Sums of squares for the gap of a qutrit chain with a matrix-product ground state

On an infinite chain with the states |0⟩, |1⟩, |2⟩, Ω has amplitudes ⋯A(s₁)A(s₂)⋯, where
A(0) = [[1,0], [1,0]]
A(1) = [[0,1], [1,1]]
A(2) = [[0,0], [0,1]]
In H = Σhᵢ, each h projects 2 adjacent sites on the kernel of their density matrix in Ω. Bound the bulk gap Δ.

All bounds are rounded outwards (lower ones down, upper ones up). The percentage width comes from the printed bounds, as does the percentage after “at least”, which is rounded down.

The entries of A(s₁)A(s₂) give the 2-site states that occur in Ω:
(1,1): |00⟩ + |10⟩ + |11⟩
(1,2): |01⟩ + |11⟩ + |12⟩
(2,1): |00⟩ + 2|10⟩ + |11⟩ + |20⟩ + |21⟩
(2,2): |01⟩ + 2|11⟩ + |12⟩ + |21⟩ + |22⟩
They span 4 of 9 dimensions. Products of length 2 span all 2×2 matrices and 3 sites have exactly 4 zero-energy states. So on any longer stretch those differ only by their end indices, and Ω is the infinite chain's only one. The range of h, split into the parts P that it does not mix, is the orthogonal complement, spanned by these orthogonal vectors (squared norms in brackets):
P₁: φ₁ = |02⟩ (1)
P₂: φ₂ = |01⟩ − |12⟩ (2); φ₃ = |00⟩ − |10⟩ + |20⟩ (3); φ₄ = |00⟩ + |01⟩ + |10⟩ − 2|11⟩ + |12⟩ − |21⟩ + 3|22⟩ (18); φ₅ = 5|00⟩ + 2|01⟩ − |10⟩ − 4|11⟩ + 2|12⟩ − 6|20⟩ + 7|21⟩ − 3|22⟩ (144)

The transfer map E(X) = ΣA(s)XA(s)ᵀ is [[1,0,0,1], [1,0,1,1], [1,1,0,1], [2,1,1,2]] on X₁₁,X₁₂,X₂₁,X₂₂. From (x + 1)x(x² − 4x + 1) = 0 its top eigenvalue is λ = 2 + √3, with left eigenvector L = [[1,0.3660], [0.3660,1]] and right R = [[1,1.366], [1.366,2.732]]. The next in modulus is −1, so the correlation length is 0.759.

Upper bound. Superpose, with phases zˣ = e^(ikx), the states in which site x has B in place of A, where B(0) = 3e₂₁, B(1) = −e₁₁ + 3e₂₂, B(2) = −e₁₂ in matrix units eᵢⱼ. A term of H feels only the copies with B under it, and each φ contributes (from unrounded λ, L and R, here and below):
φ | N = ⟨φ|BA + zAB⟩ | tr(N†LNR)/‖φ‖²
φ₁ | −ze₁₂ − ze₂₂ | 7.4641
φ₂ | −ze₁₁ − ze₂₁ + ze₂₂ | 0.86603
φ₃ | −3ze₁₁ | 3.0000
φ₄ | 2ze₁₁ − 6ze₁₂ + 4ze₂₁ − 10ze₂₂ | 18.408
φ₅ | −5ze₁₁ − 12ze₁₂ − 19ze₂₁ + 7ze₂₂ | 5.6138
The sum 35.352, over λ²tr(LR) = 65.909, is the energy per site: 0.53638 at k = π. Less their component 0.915 along Ω, copies 0,1,2,3 sites apart overlap by 1.11, −0.513, 0.147, −0.0386, and the Fourier sum of all overlaps is the squared norm per site, 2.5303. So Δ ≤ 0.212. The single mode Σₓe^(ikx)(Oₓ − ⟨O⟩)Ω with O = |1⟩⟨0| and k = π gives 0.737. Optimizing B on 1, 2, 3, 4, 5 sites (8, 24, 72, 216, 648 parameters, 2 s) gives Δ ≤ 0.2073, 0.20301, 0.20270, 0.20266, 0.20266 at k = π.

Lower bounds. Let εₘ be the least nonzero level of m consecutive terms with open ends. Terms more than 1 apart commute, so their products are ≥ 0, and ‖h‖ ≤ 1. Squaring the block and adding its translates, as Knabe did, then gives Δ ≥ (mεₘ − 1)/(m − 1), which no length below makes positive. Gosset and Mozgunov's weights j(m + 1 − j) on the terms give (25/21)(ε₄ − 1/5) at m = 4. More flexibly, a semidefinite program makes Σᵢⱼhᵢhⱼ/(m − |i − j|) − γΣhᵢ/m + Y⊗1 − 1⊗Y ≥ 0 on the block, where Y acts on the excited states of m − 1 terms, within each class of strings that they connect. Over all translates Y cancels and only distant products are missing, so H² ≥ γH and Δ ≥ γ.
m | largest matrix | εₘ ≥ | Gosset–Mozgunov | unknowns in Y | γ | seconds
2 | 27 | 0.2542 | none | 11 | fails (≈ −0.22) | <0.01
3 | 81 | 0.2367 | none | 276 | 0.1982 | 0.08
4 | 243 | 0.2281 | 0.0334 | 3003 | 0.20215 | 8

What mattered at m = 3. Each version of that inequality is limited by a worst block state (uncertified), whose products at distance 0, 1, … add up to about the best γ, in units of its energy. With Y = 0 it has 24, 52, 24% of its energy on successive terms, whereas Y forces equal shares.
version | % of its energy in the leading parts of h | products by distance | γ
Y = 0 | P₂: 81, P₁: 19 | 1.000, −1.149, 0.028 | none
no products beyond distance 1 | P₂: 85, P₁: 15 | 1.0000, −0.9325 | 0.0674
full | P₂: 82, P₁: 18 | 1.000, −0.821, 0.019 | 0.1982
The best trial state puts 18, 82% of its energy in P₁, P₂.

So 0.20215 ≤ Δ ≤ 0.20266, a width of 0.25% of the upper bound. The level ε₄ exceeds Δ by at least 12%. A ring of 9 sites has gap 0.214 (uncertified), but these bounds are for the infinite chain.